Ground-state bootstrap of a soft mode with three components

On the whole of ℝ³, with ħ = 1, H = ½(p_x² + p_y² + p_z²) + V and
  V = −2(x² + y² + z²) + 0.25(x² + y² + z²)² + 3(x²y² + x²z² + y²z²) + 0.1(x² + y² + z²)³ + 0.25(x + y + z).
Bound the ground energy E₀ on both sides.

Bounds, including derived ones, are rounded outwards (lower ones down, upper ones up). Widths and growth factors come from the printed numbers.

Expanded, V = 0.1x⁶ + 0.3x⁴y² + 0.3x⁴z² + 0.3x²y⁴ + 0.6x²y²z² + 0.3x²z⁴ + 0.1y⁶ + 0.3y⁴z² + 0.3y²z⁴ + 0.1z⁶ + 0.25x⁴ + 3.5x²y² + 3.5x²z² + 0.25y⁴ + 3.5y²z² + 0.25z⁴ − 2x² − 2y² − 2z² + 0.25x + 0.25y + 0.25z. The ground state is invariant under (y, z) → (z, y) and (x, y) → (y, x). The partial derivatives of V are
  V_x = 0.6x⁵ + 1.2x³y² + 1.2x³z² + 0.6xy⁴ + 1.2xy²z² + 0.6xz⁴ + x³ + 7xy² + 7xz² − 4x + 0.25
  V_y = 0.6x⁴y + 1.2x²y³ + 1.2x²yz² + 0.6y⁵ + 1.2y³z² + 0.6yz⁴ + 7x²y + y³ + 7yz² − 4y + 0.25
  V_z = 0.6x⁴z + 1.2x²y²z + 1.2x²z³ + 0.6y⁴z + 1.2y²z³ + 0.6z⁵ + 7x²z + 7y²z + z³ − 4z + 0.25
Stationarity, ⟨[H, O]⟩ = 0, gives
  O = xp_x: ⟨p_x²⟩ = 0.6⟨x⁶⟩ + 1.2⟨x⁴y²⟩ + 1.2⟨x⁴z²⟩ + 0.6⟨x²y⁴⟩ + 1.2⟨x²y²z²⟩ + 0.6⟨x²z⁴⟩ + ⟨x⁴⟩ + 7⟨x²y²⟩ + 7⟨x²z²⟩ − 4⟨x²⟩ + 0.25⟨x⟩
  O = p_x: 0.6⟨x⁵⟩ + 1.2⟨x³y²⟩ + 1.2⟨x³z²⟩ + 0.6⟨xy⁴⟩ + 1.2⟨xy²z²⟩ + 0.6⟨xz⁴⟩ + ⟨x³⟩ + 7⟨xy²⟩ + 7⟨xz²⟩ − 4⟨x⟩ + 0.25 = 0
So E₀ = ⟨ε⟩, with ε = 0.4x⁶ + 1.2x⁴y² + 1.2x⁴z² + 1.2x²y⁴ + 2.4x²y²z² + 1.2x²z⁴ + 0.4y⁶ + 1.2y⁴z² + 1.2y²z⁴ + 0.4z⁶ + 0.75x⁴ + 10.5x²y² + 10.5x²z² + 0.75y⁴ + 10.5y²z² + 0.75z⁴ − 4x² − 4y² − 4z² + 0.375x + 0.375y + 0.375z.

Every state has ⟨O†O⟩ ≥ 0, and the ground state also has ⟨O†[H, O]⟩ ≥ 0, as O cannot lower its energy.

Give weight 1 to x, y and z and weight 3 to each momentum. Both conditions, for all O up to a total weight, and stationarity, for products of two such O, form a semidefinite program in the moments. Its least and greatest ⟨H⟩ bound E₀, and its duals are checked exactly. The width between the bounds is relative to the zero-point energy, E₀ − min V ≈ 3.18.

constraints | free moments | lower | upper | width | seconds
⟨V⟩ with position moments only | 22 | −2.5626 | none | — | 0.03
weight 3, without ⟨O†[H, O]⟩ ≥ 0 | 21 | −0.23 | none | — | 0.06
weight 3 (23 operators) | 28 | −0.23 | 1.76 | 0.63 | 0.1
weight 4 (47 operators) | 62 | 0.557 | 1.02 | 0.15 | 0.7
weight 5 (86 operators) | 114 | 0.6101 | 0.693 | 0.026 | 5
weight 6 (150 operators) | 183 | 0.61584 | 0.6196 | 0.0012 | 39

Trial states give E₀ ≤ 0.81 (Hartree product) and E₀ ≤ 0.61597 (24 oscillator states a variable). The bootstrap's upper bound passes the first at weight 5.

With constraints left out at weight 4, each bound's distance from the opposite end of the best interval, [0.61584, 0.61597], grows by the factor in brackets:

restriction | lower | upper
momenta appear in no product | 0.50 (×2.0) | 1.68 (×2.6)
no O above weight 3 mixes variables | 0.25 (×6.2) | 1.70 (×2.7)
no O above weight 3 mixes three variables | 0.554 (×1.1) | 1.14 (×1.3)
⟨O†[H, O]⟩ ≥ 0 only to weight 3, stationarity kept | 0.551 (×1.1) | 1.02 (×1.0)
⟨O†O⟩ only to weight 3 | −0.23 (×14) | 1.75 (×2.8)

The same constraints bound other means. The further columns are uncertified.

mean of | certified at weight 4 | a loose optimum at weight 3, without ⟨O†[H, O]⟩ ≥ 0 | Hartree product state
x | [−0.21, −0.02] | −0.075 | −0.091
x² | [0.31, 0.42] | 0.54 | 0.31
xy | [−0.023, 0.044] | −0.00080 | 0.0083
x⁴ | [0.29, 0.56] | 0.77 | 0.26
p_x² | [0.81, 1.12] | 0.80 | 0.85

The covariance of x and y is in [−0.07, 0.05], which leaves its sign open. The variance of x is at least 0.265, so the dipole sum rule makes its polarizability at least 4 × 0.265² ≥ 0.280. The harmonic approximation min V + ½Σω, with min V ≈ −2.563 and ω ≈ 3.38, 3.43, 3.66, gives 2.672, which is provably too high.